Stability against breakup of charges (+4, +3, −3, −3) of masses (∞, 3, 1.5, 1)

Four point charges move in continuous three-dimensional space, with H = Σ pᵢ²/2mᵢ + Σᵢ<ⱼ qᵢqⱼ/rᵢⱼ and ħ = 1. Particles 1 to 4 have charges +4, +3, −3, −3 and masses ∞, 3, 1.5, 1. E is the bottom of the spectrum. Labels such as 13 name groups of particles. Is there a bound state, and by how much?

All bounds are rounded outwards (lower ones down, upper ones up), with T and the required −V rounded up. Percentages come from the printed numbers and, except the first trial function's, are rounded down.

By the HVZ theorem the continuum starts at the lowest breakup into two fragments. A trial energy proves binding only against lower bounds on those. A fragment with no attraction counts as 0, and a pair with attraction −g/r and ν = 1/mᵢ + 1/mⱼ has −g²/(2ν). Triples are bounded below by a verified local energy (Barta) or by their pairs. Upper bounds come from Gaussians or from their own breakups. Rounded outwards:
13: g = 12, ν = 2/3, energy −108
14: g = 12, ν = 1, energy −72
23: g = 9, ν = 1, energy −40.5
24: g = 9, ν = 4/3, energy −30.375
123: [−108.143, −108.000], not shown to be below its pair 13
124: [−72.086, −72.000], not shown to be below its pair 14
134: [−117.205, −116.862], at least 8.2% below its pair 13
234: [−40.560, −40.500], not shown to be below its pair 23

The breakups are:
fragments | their charges | energy
13 + 24 | +1, 0 | −138.375
134 + 2 | −2, +3 | [−117.205, −116.862]
14 + 23 | +1, 0 | −112.5
123 + 4 | +4, −3 | [−108.143, −108.000]
124 + 3 | +4, −3 | [−72.086, −72.000]
234 + 1 | −3, +4 | [−40.560, −40.500]
12 + 34 | +7, −6 | 0
The lowest is 13 + 24.

A first trial function is exp(−Σ aᵢⱼrᵢⱼ²), with a₁₃ = 92, a₁₄ = 0.27, a₂₃ = 0.15, a₂₄ = 13 and the rest zero. Its kinetic energy is (3/2)Σaν ≈ (3/2)(92 × 2/3 + 0.27 × 1 + 0.15 × 1 + 13 × 4/3) ≈ 118.6. Each ⟨1/r⟩ is √(8/(πΩ)), where Ω is the pair's resistance in a network of conductances aᵢⱼ: Ω₁₂ = 2.414, Ω₁₃ = 0.01086, Ω₁₄ = 2.392, Ω₂₃ = 2.417, Ω₂₄ = 0.07636, Ω₃₄ = 2.395. The potential energy is 12 × 1.027 − 12 × 15.31 − 12 × 1.032 − 9 × 1.026 − 9 × 5.775 + 9 × 1.031 ≈ −235.7. The total, about −117.1, is 15% short of −138.375.

Sums of such Gaussians, with every aᵢⱼ locally optimized as a random search adds terms, under a growing cap on their widths, give in ball arithmetic the upper bounds U. Margins are relative, and rounded down.
Gaussians | U | margin below −138.375 | seconds
1 | −117.4 | −15.2% | 0.09
3 | −134.0 | −3.17% | 0.4
8 | −137.9 | −0.344% | 0.9
20 | −138.357 | −0.0131% | 2.1
60 | −140.497 | 1.53% | 4.6
200 | −140.603 | 1.61% | 16

U first passes −138.375 with 60 Gaussians. The system is bound, by at least 2.22. A separate splitting of H into triples gives E ≥ −155.05, so the binding energy is at most 16.7.

In the last trial state (⟨1/r⟩ is rounded so as to raise the energy, and ⟨r⟩ is uncertified):
pairs | qᵢqⱼ | ⟨1/r⟩ | ⟨r⟩ | ⟨r⟩ of the pair alone
12 | +12 | 4.3347 | 0.290 | –
13 | −12 | 16.753 | 0.0924 | 0.0833
14 | −12 | 6.4622 | 0.256 | 0.125
23 | −9 | 4.7156 | 0.295 | 0.167
24 | −9 | 6.3705 | 0.230 | 0.222
34 | +9 | 5.0156 | 0.282 | –
Its potential energy is thus V ≤ −281.20, and its kinetic energy is found to be T ≤ 27.122/m₂ + 145.04/m₃ + 34.874/m₄. For other masses the same state, best dilated, gives E ≤ −V²/(4T). That proves binding if it's below each breakup whose fragments don't have opposite charges, since a 1/r tail binds any that do. For example:
change | T | E ≤ | those breakups ≥ | verdict
m₂ × 0.5 | 149.65 | −132.09 | −132.30 (13 + 24) | undecided
m₂ × 0.9 | 141.62 | −139.58 | −137.56 (13 + 24) | bound
m₂ × 1.1 | 139.79 | −141.41 | −139.09 (13 + 24) | bound
m₂ × 2 | 136.09 | −145.25 | −142.72 (13 + 24) | bound
m₃ × 0.5 | 237.31 | −83.30 | −96.30 (14 + 23) | undecided
m₃ × 0.9 | 151.36 | −130.60 | −127.58 (13 + 24) | bound
m₃ × 1.1 | 131.82 | −149.96 | −149.18 (13 + 24) | bound
m₃ × 2 | 92.262 | −214.26 | −246.38 (13 + 24) | undecided
m₄ × 0.5 | 175.49 | −112.64 | −125.36 (13 + 24) | undecided
m₄ × 0.9 | 144.49 | −136.81 | −136.04 (13 + 24) | bound
m₄ × 1.1 | 137.44 | −143.83 | −140.60 (13 + 24) | bound
m₄ × 2 | 123.18 | −160.48 | −184.50 (14 + 23) | undecided
At the original masses it's enough that −V ≥ 278.98 > √(4 × 140.61 × 138.375). The repulsions add up to at most 97.16 and can only raise thresholds, so they could all be 2.2% stronger.

Suppose that only one level of the trial state's symmetry lay below ρ = −138.375, which isn't proved. With the state's variance of 704 and ρ − U ≥ 2.22, Temple's inequality would give E ≥ −140.6037 − 704/2.22 ≥ −458, no better than −155.05. A further calculation, which weights the residual by the inverse kinetic energy (Lehmann and Goerisch), would give −141.227. Without the hypothesis, this shows only that some level lies between that value and ρ.